Counting the levels of a power plus a logarithm

In the continuum in three dimensions, H = −∇² + V(r) (ħ = 1, mass ½), with V(r) = √r + 0.2 ln r. For E = 4.4, 4 and 3.3, limit the number N(ℓ) of levels below E with angular momentum ℓ, and the total Σ(2ℓ + 1)N(ℓ).

Limits and their constants are rounded outwards to the digits shown (lower ones down, upper ones up), before being turned into whole counts. The tables' limits and the percentages come from the printed numbers.

In t = ln r, N(ℓ) counts the levels of −d²/dt² − q below −λ², where λ = ℓ + ½ and q = r²(E − V). At E = 4.4, q = 4.4r² − r^(5/2) − 0.2r² ln r, which peaks at r ≈ 9.5 and vanishes at 14.9. As q ≤ 78.3 ≤ 9.5², only ℓ ≤ 8 can count (Hardy). Each nodal interval needs its own share of ∫q₊^p dt, where q₊ = max(q, 0) (Bargmann for p = 1, otherwise Glaser–Martin–Grosse–Thirring):
∫q₊ dt ≈ 96.762, times 1/2, gives N ≤ 48.39/λ
∫q₊² dt ≈ 5136.03, times 3/16, gives N ≤ 963.1/λ³
∫q₊⁴ dt ≈ 2.1784×10⁷, times 945/8192, gives N ≤ 2513000/λ⁷
∫√q₊ dt ≈ 16.703, times 2/π, gives N ≤ 10.64, as V is monotonic (Calogero–Cohn)
Solvable wells in t, with y ∝ r^b, give both limits. Morse's c + A(2y − y²) has ⌈(√A − √(λ² − c))/|b| − ½⌉ levels. Pöschl and Teller's c + Ay/(1 + y)² has ⌈(√(A + b²/4) − 2√(λ² − c))/b − ½⌉ levels. A negative count means none. Interval arithmetic proves:
(a) Aimed at ℓ = 6, y = (r/9.5)^(3/2) allows q ≥ −6.14 + 84(2y − y²), so N ≥ ⌈5.610 − 2√(λ² + 6.14)/3⌉.
(b) Aimed at ℓ = 0, y = (r/9)^(3/2) allows q ≥ −1.93 + 67(2y − y²), so N ≥ ⌈4.956 − 2√(λ² + 1.93)/3⌉.
(c) Aimed at ℓ = 6, y = (r/8.8)⁴ allows q ≤ 26.95 + 224y/(1 + y)², so N ≤ ⌈3.275 − √(λ² − 26.95)/2⌉ for λ² > 26.95.
(d) Aimed at ℓ = 0, y = (r/9.5)^(5/4) allows q ≤ 80(2y − y²), so N ≤ ⌈6.656 − 4λ/5⌉.
The table has the three integral limits that depend on λ, which are to be rounded down, and the lettered ones, which are to be rounded up. Then come the range that all the limits prove, Calogero and Cohn's included, and the true N from a validated node count.
ℓ | p=1 | p=2 | p=4 | (a) | (b) | (c) | (d) | proved | N
0 | 96.8 | 7710 | 322000000 | 3.92 | 3.97 | none | 6.26 | 4–7 | 5
1 | 32.3 | 286 | 148000 | 3.67 | 3.59 | none | 5.46 | 4–6 | 4
2 | 19.4 | 61.7 | 4120 | 3.26 | 3.04 | none | 4.66 | 4–5 | 4
3 | 13.9 | 22.5 | 391 | 2.75 | 2.44 | none | 3.86 | 3–4 | 3
4 | 10.8 | 10.6 | 67.3 | 2.18 | 1.81 | none | 3.06 | 3–4 | 3
5 | 8.80 | 5.79 | 16.6 | 1.58 | 1.17 | 2.37 | 2.26 | 2–3 | 2
6 | 7.45 | 3.51 | 5.13 | 0.97 | 0.52 | 1.32 | 1.46 | 1–2 | 1
7 | 6.46 | 2.29 | 1.89 | 0.34 | −0.13 | 0.57 | 0.66 | 1 | 1
8 | 5.70 | 1.57 | 0.79 | −0.30 | −0.79 | −0.09 | −0.14 | 0 | 0
The total, 135, is bracketed by 4 + 12 + 20 + 21 + 27 + 22 + 13 + 15 = 134 and 7 + 18 + 25 + 28 + 36 + 33 + 26 + 15 = 188. For ℓ ≤ 8, Bargmann alone allows 822, and all the integrals 359. Numerically, as λ rises from ½, N drops at λ ≈ 1.495, 3.210, 4.865, 6.480 and 8.065. These have Σλ ≈ 24.115 and Σλ³ ≈ 948.24, which are 50% and 98% of their Lieb–Thirring limits, 48.39 and 963.1.

At E = 4, q = 4r² − r^(5/2) − 0.2r² ln r, which peaks at r ≈ 7.8 and vanishes at 12.2. As q ≤ 48.45 ≤ 7.5², only ℓ ≤ 6 can count. The integrals are about 59.942, 1968.8, 3197300 and 13.154, so N ≤ 29.98/λ, 369.2/λ³, 368900/λ⁷ and 8.38.
(a) Aimed at ℓ = 4, y = (r/7.8)^(3/2) allows q ≥ −3.69 + 52(2y − y²), so N ≥ ⌈4.307 − 2√(λ² + 3.69)/3⌉.
(b) Aimed at ℓ = 0, y = (r/7.4)^(3/2) allows q ≥ −1.26 + 42(2y − y²), so N ≥ ⌈3.820 − 2√(λ² + 1.26)/3⌉.
(c) Aimed at ℓ = 4, y = (r/6.9)⁴ allows q ≤ 13.06 + 172y/(1 + y)², so N ≤ ⌈2.817 − √(λ² − 13.06)/2⌉ for λ² > 13.06.
(d) Aimed at ℓ = 0, y = (r/7.8)^(5/4) allows q ≤ 49(2y − y²), so N ≤ ⌈5.100 − 4λ/5⌉.
ℓ | p=1 | p=2 | p=4 | (a) | (b) | (c) | (d) | proved | N
0 | 59.96 | 2960 | 47300000 | 2.98 | 3.0007 | none | 4.70 | 4–5 | 4
1 | 19.99 | 110 | 21600 | 2.68 | 2.57 | none | 3.90 | 3–4 | 3
2 | 11.992 | 23.7 | 605 | 2.20 | 1.99 | none | 3.10 | 3–4 | 3
3 | 8.57 | 8.62 | 57.4 | 1.64 | 1.36 | none | 2.30 | 2–3 | 2
4 | 6.67 | 4.06 | 9.88 | 1.04 | 0.72 | 1.48 | 1.50 | 2 | 2
5 | 5.46 | 2.22 | 2.43 | 0.42 | 0.07 | 0.75 | 0.70 | 1 | 1
6 | 4.62 | 1.35 | 0.76 | −0.22 | −0.58 | 0.12 | −0.10 | 0 | 0
The total, 71, is bracketed by 4 + 9 + 15 + 14 + 18 + 11 = 71 and 5 + 12 + 20 + 21 + 18 + 11 = 87.

At E = 3.3, q = 3.3r² − r^(5/2) − 0.2r² ln r, which peaks at r ≈ 5.3 and vanishes at 8.28. As q ≤ 18.67 ≤ 4.5², only ℓ ≤ 3 can count. The integrals are about 23.146, 292.82, 70555 and 8.1848, so N ≤ 11.58/λ, 54.91/λ³, 8139/λ⁷ and 5.22.
(a) Aimed at ℓ = 2, y = (r/5.3)^(3/2) allows q ≥ −2.42 + 21(2y − y²), so N ≥ ⌈2.555 − 2√(λ² + 2.42)/3⌉.
(b) Aimed at ℓ = 0, y = (r/5)^(3/2) allows q ≥ −0.65 + 17(2y − y²), so N ≥ ⌈2.248 − 2√(λ² + 0.65)/3⌉.
(c) Aimed at ℓ = 0, y = (r/5.3)^(5/4) allows q ≤ 19(2y − y²), so N ≤ ⌈2.988 − 4λ/5⌉.
ℓ | p=1 | p=2 | p=4 | (a) | (b) | (c) | proved | N
0 | 23.2 | 440 | 1050000 | 1.46 | 1.61 | 2.59 | 2–3 | 2
1 | 7.72 | 16.3 | 477 | 1.11 | 1.11 | 1.79 | 2 | 2
2 | 4.64 | 3.52 | 13.4 | 0.59 | 0.49 | 0.99 | 1 | 1
3 | 3.31 | 1.29 | 1.27 | 0.001 | −0.15 | 0.19 | 1 | 1
The total, 20, is bracketed by 2 + 6 + 5 + 7 = 20 and 3 + 6 + 5 + 7 = 21.